Forces and potentials from energy bounds for ¹A₁, ³B₂ and ¹B₂ in He₂H³⁺ (isosceles triangle with apex angle 90°, R = 1.25 bohr)

Two electrons move in the continuum around fixed nuclei: He(1) and He(2) are each a distance R from H, at an angle of 90°, where R = 1.25. In atomic units Ĥ = h₁ + h₂ + 1/r₁₂, with h = −∇²/2 − 2/r_He(1) − 1/r_H − 2/r_He(2). Energies omit the nuclear repulsion, 2·2/1.25 + 4/1.7678 ≈ 5.463. The point group is C2v, with He(1) at (0, 0.88, −0.18), H at (0, 0, 0.71) and He(2) at (0, −0.88, −0.18). In each of the sectors ¹A₁ (totally symmetric), ³B₂ (transforming like y) and ¹B₂, the levels are E₀ ≤ E₁ ≤ …, with each multiplet counted once. What does an enclosure of E₀ prove about the exact state?

Bounds are rounded outwards (lower ones and ρ down, upper ones up), and the factor 2λ + 2c − s is rounded up. Relative widths come from the printed numbers.

Certified lower bounds on the levels of h include −4.315 (1a₁), −3.568 (1b₂), −2.459 (2a₁) and −1.463 (2b₂). Their sums bound the levels of Ĥ, as the repulsion is positive. Bazley's projection, 1/r₁₂ ≥ (Q r₁₂ Q)⁻¹ with Q spanned by the pairs of 41 orbitals, restores part of it:

sector | some low configurations without repulsion | Bazley's E₀ ≥ | Bazley's E₁ ≥
¹A₁ | (1a₁)² −8.630, (1b₂)² −7.136, 1a₁ 2a₁ −6.774 | −7.759 | −6.294
³B₂ | 1a₁ 1b₂ −7.883, 1b₂ 2a₁ −6.027, 1a₁ 2b₂ −5.778 | −7.286 | −5.433
¹B₂ | 1a₁ 1b₂ −7.883, 1b₂ 2a₁ −6.027, 1a₁ 2b₂ −5.778 | −6.783 | −5.427

A normalized ψ of K correlated Gaussians has λ = ⟨Ĥ⟩ and r = (Ĥ − λ)ψ. Even with half its kinetic energy, h is certified to stay above −6.4. So with T the electrons' kinetic energy and any s > 0, Ĥ + c ≥ (T + s)/2 for c = 12.8 + s/2. Given ρ ≤ E₁ and μ ≥ ⟨r|(Ĥ + c)⁻¹|r⟩, the weighted Temple inequality bounds λ − E₀ by ε = μ(ρ + c)/(ρ − λ). Where Bazley's bound on E₀ is closer, ε is the distance to that. The part χ of ψ orthogonal to the exact state lies above ρ and has ⟨χ|Ĥ − E₀|χ⟩ ≤ ε, so ‖χ‖² ≤ b = ε/(ρ − λ) and ⟨χ|T|χ⟩ ≤ τ = 2ε + (2λ + 2c − s)b. By hydrogen's inequality ⟨χ|1/r|χ⟩ ≤ ‖χ‖‖∇χ‖, its 1/r₁₂ is at most √(bτ), and its Σ1/r over both electrons twice that. For an operator A ≥ 0, √⟨A⟩ obeys the triangle inequality, so the exact mean lies between the two values (√⟨ψ|A|ψ⟩ ± √⟨χ|A|χ⟩)², once the larger is divided by 1 − b. Each step is rounded outwards, with μ covering the rounding of λ, and each ± has one more unit in its last digit for the rounding of the root before it.

¹A₁ has ρ = −6.294, s = 2 and c = 13.8. Some smaller bases give:

K | λ | μ | ε | b | τ | √(T in ψ) ± √τ | exact T
32 | −7.72531 | 0.00136 | 0.00714 | 0.00499 | 0.0650 | 1.849 ± 0.256 | [2.5, 4.5]
64 | −7.725767 | 0.000155 | 0.000813 | 0.000568 | 0.00740 | 1.8487 ± 0.0862 | [3.10, 3.75]
128 | −7.7258188 | 1.76×10⁻⁵ | 0.0000923 | 6.45×10⁻⁵ | 0.000840 | 1.8487 ± 0.0291 | [3.31, 3.53]

At K = 256 (33 s), λ = −7.7258244 and μ = 2.32×10⁻⁶. Rounding up, ε = 0.0000122, b = 0.0000122/1.4318244 = 8.53×10⁻⁶, τ = 2·0.0000122 + 10.15·8.53×10⁻⁶ = 0.000111 and √(bτ) = 3.08×10⁻⁵.

A | mean in ψ | its root ± √(bound in χ) | exact mean | relative width
T | 3.41788 | 1.8488 ± 0.0107 | [3.378, 3.458] | 2.3%
1/r₁₂ | 0.801619 | 0.89533 ± 0.00556 | [0.791, 0.812] | 2.6%
Σ1/r_He(1) | 2.483592 | 1.57594 ± 0.00786 | [2.458, 2.509] | 2.1%
Σ1/r_H | 2.010955 | 1.41808 ± 0.00786 | [1.988, 2.034] | 2.3%

³B₂ has ρ = −5.433, s = 2 and c = 13.8. Some smaller bases give:

K | λ | μ | ε | b | τ | √(T in ψ) ± √τ | exact T
32 | −7.27287 | 0.000689 | 0.00314 | 0.00171 | 0.0252 | 2.123 ± 0.160 | [3.8, 5.3]
64 | −7.273105 | 7.15×10⁻⁵ | 0.000326 | 0.000178 | 0.00263 | 2.1232 ± 0.0514 | [4.29, 4.73]
128 | −7.2731293 | 7.55×10⁻⁶ | 0.0000344 | 1.87×10⁻⁵ | 0.000276 | 2.1232 ± 0.0168 | [4.43, 4.58]

At K = 256 (37 s), λ = −7.27313161 and μ = 1.16×10⁻⁶. Rounding up, ε = 0.00000528, b = 0.00000528/1.84013161 = 2.87×10⁻⁶, τ = 2·0.00000528 + 11.06·2.87×10⁻⁶ = 4.24×10⁻⁵ and √(bτ) = 1.11×10⁻⁵.

A | mean in ψ | its root ± √(bound in χ) | exact mean | relative width
T | 4.507805 | 2.12316 ± 0.00653 | [4.480, 4.536] | 1.2%
1/r₁₂ | 0.587304 | 0.76636 ± 0.00335 | [0.582, 0.593] | 1.9%
Σ1/r_He(1) | 2.649107 | 1.62761 ± 0.00473 | [2.633, 2.665] | 1.2%
Σ1/r_H | 1.771811 | 1.33109 ± 0.00473 | [1.759, 1.785] | 1.5%

¹B₂ has ρ = −5.427, s = 2 and c = 13.8. Some smaller bases give:

K | λ | μ | ε | b | τ | √(T in ψ) ± √τ | exact T
32 | −6.7081 | 0.00157 | 0.0103 | 0.00804 | 0.119 | 1.957 ± 0.346 | [2.5, 5.4]
64 | −6.70869 | 0.000182 | 0.00119 | 0.000929 | 0.0138 | 1.957 ± 0.119 | [3.37, 4.32]
128 | −6.708756 | 2.06×10⁻⁵ | 0.000135 | 0.000106 | 0.00157 | 1.9572 ± 0.0398 | [3.67, 3.99]

At K = 256 (31 s), λ = −6.7087622 and μ = 2.77×10⁻⁶. Rounding up, ε = 0.0000181, b = 0.0000181/1.2817622 = 1.42×10⁻⁵, τ = 2·0.0000181 + 12.19·1.42×10⁻⁵ = 0.000210 and √(bτ) = 5.47×10⁻⁵.

A | mean in ψ | its root ± √(bound in χ) | exact mean | relative width
T | 3.83060 | 1.9572 ± 0.0146 | [3.77, 3.89] | 3.1%
1/r₁₂ | 1.045569 | 1.02253 ± 0.00741 | [1.030, 1.061] | 3.0%
Σ1/r_He(1) | 2.42873 | 1.5584 ± 0.0106 | [2.395, 2.462] | 2.8%
Σ1/r_H | 1.87000 | 1.3675 ± 0.0106 | [1.841, 1.900] | 3.2%

The total energy E is E₀ ∈ [λ − ε, λ] plus the centres' own [5.4627, 5.4628]. The virial theorem gives the force on a uniform stretch, −R dE/dR = E + ⟨T⟩:

state | E | E + ⟨T⟩ | dE/dR | the frame tends to
¹A₁ | [−2.2632, −2.2630] | [1.1148, 1.1950] | [−0.956, −0.891] | expand
³B₂ | [−1.8105, −1.8103] | [2.6695, 2.7257] | [−2.181, −2.135] | expand
¹B₂ | [−1.2461, −1.2459] | [2.5239, 2.6441] | [−2.116, −2.019] | expand

The exact means are ordered (with overlapping ones in braces) as follows.
T: ¹A₁ < ¹B₂ < ³B₂
1/r₁₂: ³B₂ < ¹A₁ < ¹B₂
Σ1/r_He(1): {¹B₂, ¹A₁} < ³B₂
Σ1/r_H: ³B₂ < ¹B₂ < ¹A₁